Boundary terms in a cluster bound for the Hubbard model on a two-dimensional net with four-rings, pentagons and four sites per cell at n = 1

Spin-½ electrons move on an infinite two-dimensional lattice with sites A, B, C and D in each cell. Each cell's bonds, with the far end's cell offset in brackets, are of three types:
  α: A–D, C–A(1,0)
  β: B–C, B–D, C–B(0,1), D–B(0,1)
  γ: B–B(1,0)
Coordination numbers are 2 for A, 6 for B, and 3 for C and D.

  H = −Σ_bonds t T_ij + Σ_sites U d_i,

with T_ij = Σ_σ (c†_iσ c_jσ + h.c.), n_i = n_i↑ + n_i↓ and d_i = n_i↑ n_i↓. Here t = 1 and U = 6. There is n = 1 electron per site, and e is the ground-state energy per site.

Take the cluster B00 C00 B01 A10 B10 D10, with sites numbered 1 to 6 in that order. Sites are named by position, so B10 is site B of cell (1,0). Which equalities between the means of equivalent operators raise its lower bound on e most, once the weights of H's own terms are optimized?

Bounds are rounded outwards (lower ones down, upper ones up), and a tiny safety margin can shift even round values. Gaps and percentages come from the printed numbers.

Averaging a ground state over the lattice's symmetries keeps its energy and gives equivalent terms equal means. The equivalent sites are C ~ D. So if a cluster operator h has the same total coefficient, for each type of term, as one cell of H − μ Σ n_i, then 4e − 4μ = ⟨h⟩, which is at least the lowest level λ of h over all sectors of particle number and Sᶻ. Each bound has its own best μ, and a cluster's means refer to a mixture of the lowest states of h with the right density. The cluster has the bonds α 24 46, β 12 23 56, γ 15. Equal weights give
  h = −(T_15 + T_24 + T_46) − (4/3)(T_12 + T_23 + T_56) + 6(d_2 + d_4 + d_6) + 2(d_1 + d_3 + d_5) − μ[(n_2 + n_4 + n_6) + (1/3)(n_1 + n_3 + n_5)],
and e ≥ −1.1071 at μ ≈ 2.89. The largest sector has 400 states. Some of the means that should agree are (uncertified)
  d_1 0.181, d_3 0.101, d_5 0.164;
  d_2 0.132, d_6 0.098;
  T_24 0.335, T_46 0.972;
  T_12 0.857, T_23 1.475, T_56 0.961;
  n_1 1.046, n_3 0.942, n_5 1.012;
  n_2 0.988, n_6 1.008.
The optimized weights, at μ = 2.98, round to
  h = −1.51 T_24 − 0.49 T_46 − 2.04 T_12 − 1.3 T_23 − 0.66 T_56 − T_15 + 6 d_4 + 3.47 d_1 + 0.12 d_3 + 2.41 d_5 + 11.13 d_2 + 0.87 d_6 − 2.98 n_4 − 1.6 n_1 − 0.25 n_3 − 1.13 n_5 − 5.65 n_2 − 0.31 n_6.
With 0, 1, 2, … electrons the lowest levels are about 0.00, −7.20, −11.35, −13.53, −14.97, −15.72, −15.910, −15.84, −15.40, −13.62, −11.11, −6.94, 0.16. The proved minimum gives e ≥ [−15.9097 + 2.98 × 4]/4 ≥ −0.9975. A separate certificate, not shown, has less rounded coefficients, and its own minimum over all particle numbers gives −0.9967.

Upper bounds come from trial states. Uncorrelated sites, filled at random so as to minimize just the on-site terms, have energy 0. A Hartree–Fock state in a doubled cell (local spins up to 0.45, hardly any net spin) gives e ≤ −0.4967. Separate strips holding 6/7 of the bonds, in matrix-product states of bond dimension 120, give e ≤ −0.5170. A gap is the distance from a lower bound to −0.5170, relative to the energy 0.5170 gained over the uncorrelated sites.

If operators F and G are equivalent in the lattice, a multiple of F − G may be added to h, and the best one forces ⟨F⟩ = ⟨G⟩. We write S_i for the spin at i, X_ij = Σ_σ (c†_iσ c_jσ + h.c.) n_i,−σ, S_ij = ½ c†_i σ c_j + h.c. (σ being the Pauli matrices) and R_kij = c†_k↑ c†_k↓ (c_i↓ c_j↑ + c_j↓ c_i↑) + h.c. For the five types of operator whose means disagree most, among simple ones on up to three orbitals, imposing just the most violated relation gives
  S_4·S_16 − S_4·S_36, with mean 0.282: e ≥ −0.9920;
  n_6 T_34 − n_2 T_45, with mean 0.280: e ≥ −0.9902;
  X_61 − X_63, with mean 0.276: e ≥ −0.9837;
  n_3 T_25 − n_5 T_36, with mean 0.271: e ≥ −0.9920;
  n_4 T_25 − n_4 T_36, with mean 0.257: e ≥ −0.9922.
Each step below makes such trials and keeps the best, reoptimizing all coefficients. An arrow is a translation, and ~ another symmetry.
step | F | G | their sites | ⟨F⟩, ⟨G⟩ before | both after | lower bound | its rise as a share of the starting gap
1 | X_61 | X_63 | D10 B00 ~ D10 B01 | 0.032, −0.244 | −0.068 | −0.9837 | 2.7%
2 | T_25 | T_16 | C00 B10 ~ B00 D10 | −0.016, −0.191 | −0.085 | −0.9806 | 0.6%
3 | X_43 | X_45 | A10 B01 ~ A10 B10 | 0.162, 0.021 | 0.090 | −0.9767 | 0.8%
4 | S_1·S_36 | S_3·S_16 | B00 B01 D10 ~ B01 B00 D10 | 0.010, −0.059 | −0.024 | −0.9730 | 0.8%
5 | n_3 S_2·S_4 | n_5 S_4·S_6 | B01 C00 A10 ~ B10 A10 D10 | −0.117, −0.188 | −0.136 | −0.9720 | 0.2%
6 | S_3·S_4 | S_4·S_5 | B01 A10 ~ A10 B10 | 0.096, −0.008 | 0.020 | −0.9700 | 0.4%
7 | T_36 | T_25 | B01 D10 ~ C00 B10 | 0.029, −0.088 | −0.063 | −0.9680 | 0.4%
8 | S_6·S_45 | S_2·S_34 | D10 A10 B10 ~ C00 B01 A10 | −0.112, −0.161 | −0.140 | −0.9666 | 0.3%
9 | S_4·S_16 | S_4·S_36 | A10 B00 D10 ~ A10 B01 D10 | 0.001, −0.064 | −0.023 | −0.9661 | 0.1%
10 | X_52 | X_36 | B10 C00 ~ B01 D10 | 0.004, −0.015 | −0.002 | −0.9658 | 0.1%
11 | S_4·S_25 | S_4·S_36 | A10 C00 B10 ~ A10 B01 D10 | −0.003, −0.023 | −0.014 | −0.9655 | 0.1%
12 | n_3 T_16 | n_1 T_36 | B01 B00 D10 ~ B00 B01 D10 | −0.040, −0.060 | −0.051 | −0.9653 | 0.04%
13 | R_614 | R_634 | D10 B00 A10 ~ D10 B01 A10 | −0.007, −0.019 | −0.012 | −0.9651 | 0.04%

At step 4 the largest mismatch, 0.082 between X_16 and X_36, would have gained 0.0007, against 0.0037 for the one kept.

Optimizing the weights of H's terms imposes 9 relations and gives −0.9967. Whole families, with P_ij = c†_i↑ c†_i↓ c_j↓ c_j↑ + h.c. and Y_ij = Σ_σ (c†_iσ c_jσ + h.c.)(n_i,−σ − n_j,−σ)², add to that:
family | more relations | lower bound | share of that gap closed
+ S_k·S_ij | 30 | −0.9714 | 5.3%
+ X_ij | 18 | −0.9756 | 4.4%
+ R_kij | 30 | −0.9799 | 3.5%
+ n_k T_ij | 30 | −0.9804 | 3.4%
+ d_k S_i·S_j | 30 | −0.9809 | 3.3%
+ d_k T_ij | 30 | −0.9820 | 3.1%
+ n_k S_i·S_j | 30 | −0.9826 | 2.9%
+ n_i n_j | 7 | −0.9827 | 2.9%
+ Y_ij | 7 | −0.9839 | 2.7%
+ n_k n_i n_j | 8 | −0.9842 | 2.6%
+ n_i d_j | 18 | −0.9853 | 2.4%
+ S_i·S_j | 7 | −0.9876 | 1.9%
+ T_ij | 4 | −0.9878 | 1.9%
+ P_ij | 7 | −0.9879 | 1.8%
+ d_i d_j | 7 | −0.9933 | 0.7%
+ the families on up to two orbitals together | 75 | −0.9644 | 6.7%
The first eight families' largest mismatches at the optimized weights are S_4·S_16 0.099 against S_4·S_36 −0.183; X_61 0.032 against X_63 −0.244; R_316 0.069 against R_136 −0.016; n_6 T_34 0.184 against n_2 T_45 −0.096; d_3 S_2·S_4 −0.009 against d_5 S_4·S_6 −0.030; d_6 T_34 0.064 against d_6 T_14 −0.020; n_3 S_2·S_4 −0.101 against n_5 S_4·S_6 −0.237; n_2 n_5 0.998 against n_3 n_6 0.940.
The last row took 6 s from a warm start, and the 13 chosen relations reach 98% of its gain over their starting point.

The gap 0.4474 of the best bound splits among the terms of H by the difference of their uncertified means:
term | coefficient per site | mean in the bound | in the best trial state | part of the gap
d_i on A | 1.5 | 0.0390 | 0.0495 | 0.016
d_i on B | 1.5 | 0.1464 | 0.0992 | −0.071
d_i on C and D | 3 | 0.1269 | 0.0664 | −0.182
T_ij on α bonds | −0.5 | 0.5133 | 0.6152 | −0.051
T_ij on β bonds | −1 | 1.1063 | 0.5602 | 0.546
T_ij on γ bonds | −0.25 | 1.0402 | 0.2857 | 0.189

Result: −0.9644 ≤ e ≤ −0.5170, a gap of 87%. The lower bound comes from adding the families on up to two orbitals together, by a separate certificate that is not shown. The best mean-field energy found, −0.4967, is too high by 0.0203 to 0.4677.